A donor in a parabolic dot and a magnetic field

The confinement has ω_x = 0.5, ω_y = 0.5 and ω_z = 0.5, and B = 3 lies along z. In effective atomic units and without spin, H = ½(p + A)² + 0.125x² + 0.125y² + 0.125z² − 1/r, with A = (−1.5y, 1.5x, 0). Enclose E, the lowest level with L_z = m = −2 and odd parity under z → −z, in the 3D continuum.

Bounds, including intermediate ones, are rounded outwards (lower ones down, upper ones up), and each ε up to which W ≥ 0 is proved is rounded down. Gaps and percentages come from the printed numbers.

In this sector H = H₀ − 1/r with H₀ = ½p² + 1.25ρ² + 0.125z² − 3, where ρ² = x² + y². Its transverse frequency is 1.581. Its spectrum in the sector starts at E₀ = 3·1.581 + 1.5·0.5 − 3 ≈ 2.493.

Dropping the harmonic terms leaves the Coulomb level n = 4, so E ≥ −1/32 − 3. By the diamagnetic inequality in the half-space z > 0, 0.125(p + A)² − 1/r ≥ −0.125/0.25. The rest of H is at least 2.0158, so E ≥ 1.5158. The tangent 1.25ρ² ≥ 3.1533 − 1.98875/ρ² turns |m| = 2 into 0.15 and n into 2.15, so dropping the well in z, E ≥ 0.0451. Giving 0.05p² to the attraction puts its level n = 4 at −0.03125/0.1. Then H₀ − 0.05p² starts at 5.49342·√0.9 − 3 ≥ 2.2115. Together, E ≥ 1.8990. From above, the trial function r³ e^(−λr) with nℓ = 4f has ⟨H⟩ = 0.5λ² − 0.25λ − 3 + 19.6875/λ², and λ = 2.6 gives E ≤ 2.6424.

To prove E ≥ ε, show that H − ε has no negative eigenvalue. For a share t of the kinetic energy, write H − ε = [t(p² + λ²)/2 − 1/r] + W. The bracket is diagonal in the Sturmians, which are Coulomb functions with the common exponent λ and ⟨1/r⟩ = 1. Its entries are tλn − 1, with n = radial nodes + ℓ + 1, so only the first few are negative. If W ≥ 0, then W ≥ WP(PWP)⁻¹PW for any projector P (Aronszajn), and with P on a few Sturmians that leaves a finite matrix. For one function φ, with w = ⟨s, Wφ⟩ on each Sturmian s, the determinant changes sign, so that one negative eigenvalue is lifted, if ⟨φ, Wφ⟩ + Σw²/(tλn − 1) < 0. Sturmians left out of a table have w = 0.

Take t = 0.0762, λ = 3 and ε = 1.934. Then H₀ − 0.0381p² starts at 5.4934·√0.9238 − 3 ≥ 2.2799. That is at least ε + tλ²/2 = 2.2769, so W ≥ 0. For the single Sturmian φ with nℓ = 4f,
  Wφ = [11.0856/r − 9.434 + 1.25ρ² + 0.125z²]φ.
The table has each operator's element between s and φ at λ = 1. By scaling, w is their sum with the weights −9.434/3 ≈ −3.14467, 1.25/3³ ≈ 0.0462963 and 0.125/3³ ≈ 0.00462963, plus 11.0856 for s = φ.
s (nℓ) | overlap | ρ² | z² | w | tλn − 1 | w²/(tλn − 1)
4f | 4 | 60 | 30 | 1.4236 | −0.0856 | −23.676
5f | −√2 | −45√2 | −45√2/2 | 1.3536 | 0.143 | 12.813
6f | 0 | 30 | 15 | 1.4583 | 0.3716 | 5.7229
6h | 0 | −12√5 | 12√5 | −1.1180 | 0.3716 | 3.3636
7f | 0 | −√30 | −√30/2 | −0.26625 | 0.6002 | 0.11811
7h | 0 | 2√15 | −2√15 | 0.32275 | 0.6002 | 0.17355
The last column and ⟨φ, Wφ⟩ = 1.4236 add up to −0.061 < 0. That lifts the bracket's only negative entry, so E ≥ 1.934.

Now P takes all Sturmians with n ≤ N. The upper bound is Rayleigh–Ritz's in the same shells, with its own λ, and both are checked in interval arithmetic.
N | functions | λ | t | lower | upper | gap/binding | seconds, given λ
4 | 1 | 2.8 | 0.082 | 1.935 | 2.65 | 1.4 | 0.01
5 | 2 | 3.5 | 0.0612 | 1.944 | 2.44 | 0.95 | 0.01
6 | 4 | 3 | 0.073 | 1.960 | 2.12 | 0.31 | 0.009
8 | 9 | 3 | 0.072 | 1.9678 | 2.003 | 0.067 | 0.01
10 | 16 | 4 | 0.04848 | 1.9706 | 1.9805 | 0.019 | 0.02
13 | 30 | 4 | 0.04839 | 1.971700 | 1.97234 | 0.0012 | 0.02
17 | 56 | 6 | 0.02512 | 1.971733 | 1.971779 | 8.8e-5 | 0.03
23 | 110 | 6 | 0.02512 | 1.97176740 | 1.971768105 | 1.4e-6 | 0.08
31 | 210 | 6 | 0.025 | 1.971768091016 | 1.971768091076 | 1.2e-10 | 0.06
With E₀ ≈ 2.4934164902526, the binding energy obeys 0.521648399176 ≤ E₀ − E ≤ 0.521648399237, and relative gaps use its lower end. The earlier lower bounds fall short of the best upper one by 959% (free atom), 87% (diamagnetic inequality), 369% (tangent), 14% (shared kinetic energy) and 7.2% (one-function projection).

Keeping only the lowest angular momenta, at N = 17 and the same λ, with t searched afresh:
max ℓ | its weight in ψ at N = 31 (uncertified) | lower | upper
3 | 0.7858 | 1.907 | 2.36
5 | 0.1813 | 1.9650 | 2.056
7 | 0.0286 | 1.9707 | 1.989
9 | 0.0038 | 1.97161 | 1.9748
11 | 4.5e-4 | 1.971700 | 1.97221

At N = 17 and λ = 6, a small t leaves more Sturmians with tλn < 1, and a large t makes W ≥ 0 fail sooner:
t | 1/(tλ) | W ≥ 0 is proved up to ε = | lower
0.003 | 55.6 | 2.4311 | none found
0.006 | 27.8 | 2.3689 | none found
0.01 | 16.7 | 2.2858 | 1.948
0.02512 | 6.63 | 1.9718 | 1.971733
0.05 | 3.33 | 1.4543 | 1.454

The best Ritz function's moments (uncertified), with the first trial's in brackets, are ⟨1/r⟩ ≈ 0.537 (0.650), ⟨ρ²⟩ ≈ 1.84 (2.22) and ⟨z²⟩ ≈ 2.52 (1.11).

Other levels, bounded the same way:
sector | level | lower | upper | level − E ≥ | ≤
m = 0, even in z | 1 | 0.45145 | 0.45147 | −1.52032 | −1.52029
m = 0, odd in z | 1 | 1.63536 | 1.63537 | −0.33641 | −0.33639
m = −1, even in z | 1 | 1.03997 | 1.04001 | −0.93180 | −0.93175

The sector's lowest level of H + gρ² is concave in g, and its slope is the mean ⟨ρ²⟩. So the chords between lower bounds at ±g and E ≤ 1.971768091076 enclose that mean.
g | lower at g | lower at −g | mean ≥ | ≤
0.4 | 2.659808728922 | 1.165331324589 | 1.72 | 2.02
0.04 | 2.044985631617 | 1.897403718892 | 1.830 | 1.860
0.004 | 1.979140562713 | 1.964384154520 | 1.8431 | 1.8460
The magnetic moment is −dE/dB = 1 − 0.75⟨ρ²⟩, so it lies between −0.3845 and −0.3823.